Stacking of close-packed layers, with J₁, J₂, J₃, J₅, K and L

An infinite stack of close-packed layers has each layer in position A, B or C, unlike the one below. Let σᵢ = +1 if the step to layer i is A→B, B→C or C→A, and −1 otherwise. The energy is the sum over i of w = −J₁σᵢ₋₁σᵢ − J₂σᵢ₋₂σᵢ − J₃σᵢ₋₃σᵢ − J₅σᵢ₋₅σᵢ − Kσᵢ₋₃σᵢ₋₂σᵢ₋₁σᵢ − Lσᵢ₋₅σᵢ₋₃σᵢ₋₂σᵢ. Bound the least energy per layer, E₀, over all sequences, for (J₁, J₂, J₃, J₅, K, L) = (2, −1, −2, −2, −2, −2), (−2, −1, 1, −2, −1, −1) and (2, −5, 3, 5, 2, −4).

Call a layer h if its two neighbours have the same position, and c otherwise. Then σ changes sign exactly at the h layers, so the letters fix every term. A sequence is a walk v → v′ on 16 states, the last four symbols, and w(x) is the cost of appending x. For any function u, u(v′) − u(v) telescopes, so E₀ ≥ min [w + u(v′) − u(v)] over all steps. Any cycle's mean cost is an upper bound, and the best u reaches the minimum mean cycle.

For (2, −1, −2, −2, −2, −2), no step is cheaper than appending h to cccc, so E₀ ≥ 2 − 1 − 2 − 2 − 2 − 2 = −7.

v | w(c) | w(h)
cccc | 7 | −7
ccch | −7 | 7
cchc | −5 | 5
cchh | −3 | 3
chcc | −1 | 1
chch | 1 | −1
chhc | −5 | 5
chhh | −3 | 3
hccc | −1 | 1
hcch | 1 | −1
hchc | −5 | 5
hchh | −3 | 3
hhcc | 7 | −7
hhch | −7 | 7
hhhc | −5 | 5
hhhh | −3 | 3

Write the state as abde, with c = +1 and h = −1. A linear program finds the best polynomial u of each degree.
Karp's algorithm finds the cycle (cccch) = 10H, which gives E₀ ≤ −21/5. Gaps are relative to the full range of the energy per layer, from the minimum to the maximum mean cycle, 56/5.
Degree 1, 4 coefficients: u = (−2d − e)/3 gives E₀ ≥ −19/3, a gap of 19%.
Degree 2, 10 coefficients: u = (4a + 8b + 8d + 3e − 8ab − 4ad − 12bd − 4be − 6de)/5 gives E₀ ≥ −21/5. Then no excess Δ = w + u(v′) − u(v) + 21/5 is negative:

v | u | Δ(c) | Δ(h)
cccc | −11/5 | 56/5 | 0
ccch | 3/5 | 0 | 12
cchc | 17/5 | 0 | 48/5
cchh | 7/5 | 0 | 4/5
chcc | 21/5 | 0 | 24/5
chch | 19/5 | 24/5 | 4/5
chhc | 1/5 | 0 | 48/5
chhh | −5 | 0 | 4/5
hccc | 1 | 0 | 24/5
hcch | 19/5 | 24/5 | 4/5
hchc | 17/5 | 0 | 48/5
hchh | 7/5 | 0 | 4/5
hhcc | 1 | 56/5 | 0
hhch | 3/5 | 0 | 12
hhhc | −31/5 | 32/5 | 16
hhhh | −57/5 | 32/5 | 36/5

Δ vanishes along ccch → cchc → chcc → hccc → cccc → ccch, which repeats (cccch), the polytype 10H with layers ABCABCBACB, so E₀ = (J₃ + 5J₅ + 3L − 3J₁ − J₂ − K)/5 = −21/5. No other cycle ties. A cheapest fault, …(cccch) ccch (cccch)…, pays 24/5 on hccc → ccch. Now vary J₂ alone. As E₀ is concave, certificates at the crossings and limits (not shown) prove the whole table.

a ground state | E₀ | range
(ch) = 4H | 4 + J₂ | J₂ ≤ −9
(chchh) = 10H | (2 + 3J₂)/5 | −9 ≤ J₂ ≤ −22/3
(cchh) = 12R | −4 | −22/3 ≤ J₂ ≤ −2
(cccch) = 10H | (−22 − J₂)/5 | −2 ≤ J₂ ≤ 8
(h) = 2H | 2 − J₂ | J₂ ≥ 8

For (−2, −1, 1, −2, −1, −1), no step is cheaper than appending h to cccc, so E₀ ≥ −2 − 1 + 1 − 2 − 1 − 1 = −6.

v | w(c) | w(h)
cccc | 6 | −6
ccch | 0 | 0
cchc | 2 | −2
cchh | 0 | 0
chcc | 0 | 0
chch | 6 | −6
chhc | 4 | −4
chhh | −2 | 2
hccc | 0 | 0
hcch | 6 | −6
hchc | 4 | −4
hchh | −2 | 2
hhcc | 6 | −6
hhch | 0 | 0
hhhc | 2 | −2
hhhh | 0 | 0

Karp's algorithm finds the cycle (chchh) = 10H, which gives E₀ ≤ −16/5. Gaps are relative to the full range, 46/5.
Degree 1, 4 coefficients: u = −d − e gives E₀ ≥ −4, a gap of 8.7%.
Degree 2, 10 coefficients: u = (10ab + 9bd − a − 2b − 14d − 17e − ad − be)/10 gives E₀ ≥ −16/5. Then no excess Δ = w + u(v′) − u(v) + 16/5 is negative:

v | u | Δ(c) | Δ(h)
cccc | −17/10 | 46/5 | 4/5
ccch | 19/10 | 4/5 | 22/5
cchc | −1/2 | 4/5 | 0
cchh | 31/10 | 0 | 16/5
chcc | −49/10 | 24/5 | 42/5
chch | −17/10 | 42/5 | 0
chhc | −1/10 | 24/5 | 0
chhh | 31/10 | 0 | 36/5
hccc | −33/10 | 24/5 | 42/5
hcch | 3/10 | 42/5 | 0
hchc | −5/2 | 24/5 | 0
hchh | 11/10 | 0 | 36/5
hhcc | −5/2 | 42/5 | 0
hhch | 7/10 | 0 | 18/5
hhhc | 19/10 | 4/5 | 0
hhhh | 51/10 | 0 | 16/5

Δ vanishes along hchh → chhc → hhch → hchc → chch → hchh, which repeats (chchh), the polytype 10H with layers ABCBABACAB, so E₀ = (J₁ + 3J₂ − 3J₃ + 5J₅ − K − L)/5 = −16/5. No other cycle ties. A cheapest fault, …(chchh) chh (chchh)…, pays 18/5 on hhch → hchh. Now vary J₃ alone.

a ground state | E₀ | range
(h) = 2H | J₃ − 1 | J₃ ≤ −2
(cchhh) = 10H | (J₃ − 13)/5 | −2 ≤ J₃ ≤ 0
(chchh) = 10H | (−13 − 3J₃)/5 | 0 ≤ J₃ ≤ 4
(chh) = 9R | −1 − J₃ | J₃ ≥ 4

For (2, −5, 3, 5, 2, −4), no step is cheaper than appending h to cchc, so E₀ ≥ 2 − 5 − 3 − 5 − 2 − 4 = −17.

v | w(c) | w(h)
cccc | −3 | 3
ccch | −5 | 5
cchc | 17 | −17
cchh | −17 | 17
chcc | −1 | 1
chch | −7 | 7
chhc | −1 | 1
chhh | 1 | −1
hccc | −1 | 1
hcch | −7 | 7
hchc | −1 | 1
hchh | 1 | −1
hhcc | −3 | 3
hhch | −5 | 5
hhhc | 17 | −17
hhhh | −17 | 17

Karp's algorithm finds the cycle (cchch) = 15R, which gives E₀ ≤ −31/5. Gaps are relative to the full range, 116/5.
Degree 1, 4 coefficients: u = (10d + 5e)/2 gives E₀ ≥ −12, a gap of 25%.
Degree 2, 10 coefficients: u = (14d + 12e − 27ab + 4ad − 27bd + 8be − 29de)/7 gives E₀ ≥ −53/7, a gap of 5.9%.
Degree 3, 14 coefficients: u = (14d + 14e + 2ad + 6be + 6abd + 2bde − 6a − 8b − 15ab − 17bd − 17de)/5 gives E₀ ≥ −31/5. Then no excess Δ = w + u(v′) − u(v) + 31/5 is negative:

v | u | Δ(c) | Δ(h)
cccc | −19/5 | 16/5 | 36/5
ccch | −29/5 | 36/5 | 16/5
cchc | 1/5 | 148/5 | 0
cchh | −69/5 | 32/5 | 148/5
chcc | 33/5 | 0 | 0
chch | 11 | 0 | 0
chhc | 17/5 | 32/5 | 64/5
chhh | −37/5 | 64/5 | 0
hccc | 7/5 | 0 | 0
hcch | −3/5 | 0 | 0
hchc | 59/5 | 0 | 32/5
hchh | −11/5 | 64/5 | 0
hhcc | 23/5 | 0 | 4
hhch | 9 | 4 | 0
hhhc | −9/5 | 148/5 | 0
hhhh | −63/5 | 0 | 116/5

Δ vanishes along chch → hchc → chcc → hcch → cchc → chch, which repeats (cchch), the polytype 15R with layers ABCACBCABACABCB, so E₀ = (3J₂ + 3J₃ − J₁ − 5J₅ − K − L)/5 = −31/5. The only other such cycle, (chhhh) = 15R, shares no state with it, so there is no residual entropy. Now vary J₅ alone.

a ground state | E₀ | range
(chchh) = 10H | J₅ − 4 | J₅ ≤ −2
(cccchchhch) = 30R | (3J₅ − 24)/5 | −2 ≤ J₅ ≤ −1/8
(cccchch) = 7H | (J₅ − 34)/7 | −1/8 ≤ J₅ ≤ 4/3
(cccchchhhhch) = 36R | −14/3 | 4/3 ≤ J₅ ≤ 28/9
(cchchhhhch) = 10H | (−14 − 3J₅)/5 | 28/9 ≤ J₅ ≤ 4
(cchch) = 15R | (−6 − 5J₅)/5 | J₅ ≥ 4